Weighted clusters for the spin-1/2 XY model on the checkerboard lattice, J = (1, 1), Δ = 0

Spins 1/2 sit on the infinite checkerboard lattice (a square lattice with both diagonals in every other square). Its 2D cell has two sites (A1, A2), and A2(1,0) is A2 shifted by (1,0) cells. Each cell's six bonds form two symmetry classes:
class 1, J₁ = 1: A1–A2, A1–A2(1,0), A1–A2(0,1), A1–A2(1,1) (making a connected net)
class 2, J₂ = 1: A1–A1(0,1), A2–A2(1,0) (making chains)
H = Σ J (SˣᵢSˣⱼ + SʸᵢSʸⱼ + Δ SᶻᵢSᶻⱼ) counts each bond once, with Δ = 0 and ħ = 1. Bound the ground-state energy per site, e.

Bounds are rounded outwards (lower ones down, upper ones up), and a tiny safety margin can shift even round values. Gaps and percentages come from the printed numbers.

Let t₁, t₂ be the means of ⟨SˣSˣ + SʸSʸ⟩ over each class and z₁, z₂ those of ⟨SᶻSᶻ⟩ over each class. Then e = 2t₁ + t₂. One bond splits by its total Sᶻ, with levels −0.5, 0.5, 0. Term by term, e ≥ −3 × 0.5 = −1.5000.

Any state bounds e from above. These repeat a unit along the given cell vectors, perhaps with commuting or disjoint gates on top, so that interval arithmetic can evaluate them on the infinite lattice.
optimized unit | repeated by | e ≤
two unentangled spins | (1,0) (0,1) | −0.25 + 10⁻⁶
two spins with 6 commuting gates exp(−iθSᶻSᶻ), one a bond, in local axes | (1,0) (0,1) | −0.3250
one 16-site cluster | (2,−2) (1,3) | −0.3352
one 16-site cluster joined by three 4-site gates | (2,−2) (1,3) | −0.3467

For Anderson's cluster bound, spread one cell's total couplings, 4 for t₁, 2 for t₂, 0 for z₁ and 0 for z₂, over the matching terms in a cluster, to make an operator W. Averaged over its symmetry copies, ⟨W⟩ = 2e in the ground state, so e ≥ λ/2 for its lowest eigenvalue λ. The weights can be tuned, and other terms added with weights that cancel over equivalent places, since neither changes that average. These are six of 50 clusters tried with tuned weights, each the best trade-off of bound and simplicity in its size range, except V, picked as a weaker contrast:
I, a triangle: A1, A2, A1(0,−1)
II, A1 with its six neighbours: A1, A1(0,1), A1(0,−1), A2, A2(1,0), A2(0,1), A2(1,1)
III, A1 with its six neighbours and two further sites: A1, A1(0,1), A1(0,−1), A1(0,2), A1(0,−2), A2, A2(1,0), A2(0,1), A2(1,1)
IV, a class-1 square with its eight neighbours: A1, A2, A1(−1,0), A2(0,1), A1(0,1), A1(0,−1), A2(1,0), A2(−1,0), A1(−1,1), A1(−1,−1), A2(1,1), A2(−1,1)
V, a tetrahedron with eight of its twelve neighbours: A1, A2, A1(0,−1), A2(1,0), A1(1,0), A1(−1,0), A2(0,1), A2(0,−1), A1(1,−1), A1(−1,−1), A2(1,1), A2(1,−1)
VI, a class-1 square with its eight neighbours and two further sites: A1, A2, A1(−1,0), A2(0,1), A1(0,−1), A1(−1,−1), A2(1,0), A2(−1,0), A1(0,1), A1(−1,1), A2(1,1), A2(−1,1), A1(1,0), A1(−2,0)

The table has certified lower bounds on e, with the number of free weights in brackets. The gap is from a row's best bound to the best trial state's energy, relative to that energy's magnitude, 0.3467.
cluster | sites | bonds by class | equal weights | tuned weights | added pair terms | added four-site terms | gap | seconds
I | 3 | 2+1 | −0.5001 | none free | none free | not run | 44% | <0.1
II | 7 | 8+4 | −0.4268 | −0.3925 (4) | none free | −0.3924 (6) | 13% | 0.2
III | 9 | 8+6 | −0.5547 | −0.3925 (6) | −0.3925 (10) | −0.3919 (49) | 13% | 0.9
IV | 12 | 16+8 | −0.4268 | −0.3908 (4) | −0.3905 (8) | not run | 13% | 1
V | 12 | 16+6 | −0.5728 | −0.5001 (6) | −0.5001 (8) | not run | 44% | 0.8
VI | 14 | 20+8 | −0.4839 | −0.3903 (10) | −0.3897 (34) | not run | 12% | 8
On VI, tuned weights close 68% of the gap from −0.4839 and added pair terms 0.44%. The 9 sites of III beat the 12 of V by 0.1082.

Number the sites of II from 1 to 7. Each row's terms share its weight evenly.
for | terms | equal weight | mean in a ground state of that W | tuned weight
t₁ | 1–4, 1–5, 1–6, 1–7 | 2 | −0.118 | 2.81
t₁ | 2–6, 2–7, 3–4, 3–5 | 2 | −0.167 | 1.19
t₂ | 1–2, 1–3 | 1 | −0.118 | 1.4
t₂ | 4–5, 6–7 | 1 | −0.167 | 0.6
z₁ | 1–4, 1–5, 1–6, 1–7 | 0 | −0.042 | 0.15
z₁ | 2–6, 2–7, 3–4, 3–5 | 0 | −0.083 | −0.15
z₂ | 1–2, 1–3 | 0 | −0.042 | 0.08
z₂ | 4–5, 6–7 | 0 | −0.083 | −0.08
Equal weights let t₁ be −0.167 on 2–6 but −0.118 on the equivalent 1–4. Tuning gives these two terms the weights 0.30 and 0.70, and both means become −0.131 in a mixture of the tuned W's lowest states. For total Sᶻ = 1/2, 3/2, 5/2, 7/2, W's lowest levels are −0.7851, −0.7821, −0.7849, 0.0000. With these rounded weights, interval Cholesky factorization proves W ≥ −0.7851, so e ≥ −0.3926. The table's −0.3925 comes from a separate certificate, with the weights tuned to seven decimals.

The best lower bound is the table's entry for VI with added pair terms, whose certificate isn't printed. So −0.3897 ≤ e ≤ −0.3467, which is 0.0967 to 0.1397 below the unentangled state's −0.25. Diagonalizing 16 sites with periods (2,2) (2,−2) gives an uncertified −0.3841.
uncertified mean | optimum of cluster VI | best trial state | difference × coefficient in e
t₁ | −0.1228 | −0.1896 | −0.1336
t₂ | −0.1441 | 0.0324 | 0.1765
z₁ | −0.0465 | −0.0619 | 0.0000
z₂ | −0.0556 | 0.0074 | 0.0000
The last column adds up to 0.0429, which differs from cluster VI's gap of 0.0430 owing to rounding.

Retuning cluster IV, without added terms, at other values of Δ gives these bounds, beside its uncertified means:
Δ | e ≥ | t₁ | t₂ | z₁ | z₂
−0.6 | −0.4501 | 0.00 | 0.00 | 0.25 | 0.25
−0.4 | −0.3400 | −0.12 | −0.14 | −0.03 | −0.04
−0.2 | −0.3628 | −0.13 | −0.12 | −0.04 | −0.04
0.2 | −0.4218 | −0.13 | −0.13 | −0.05 | −0.05
0.4 | −0.4548 | −0.13 | −0.13 | −0.06 | −0.06
0.8 | −0.5252 | −0.13 | −0.13 | −0.06 | −0.06
Used as a trial state at another Δ, the original ground state has energy e + (2z₁ + z₂)(Δ), which can't be below that row's bound. Since e ≤ −0.3467, Δ = 0.8 gives 2z₁ + z₂ ≥ (−0.5252 + 0.3467)/0.8 ≥ −0.224 and Δ = −0.4 gives 2z₁ + z₂ ≤ (−0.3400 + 0.3467)/(−0.4) ≤ −0.016.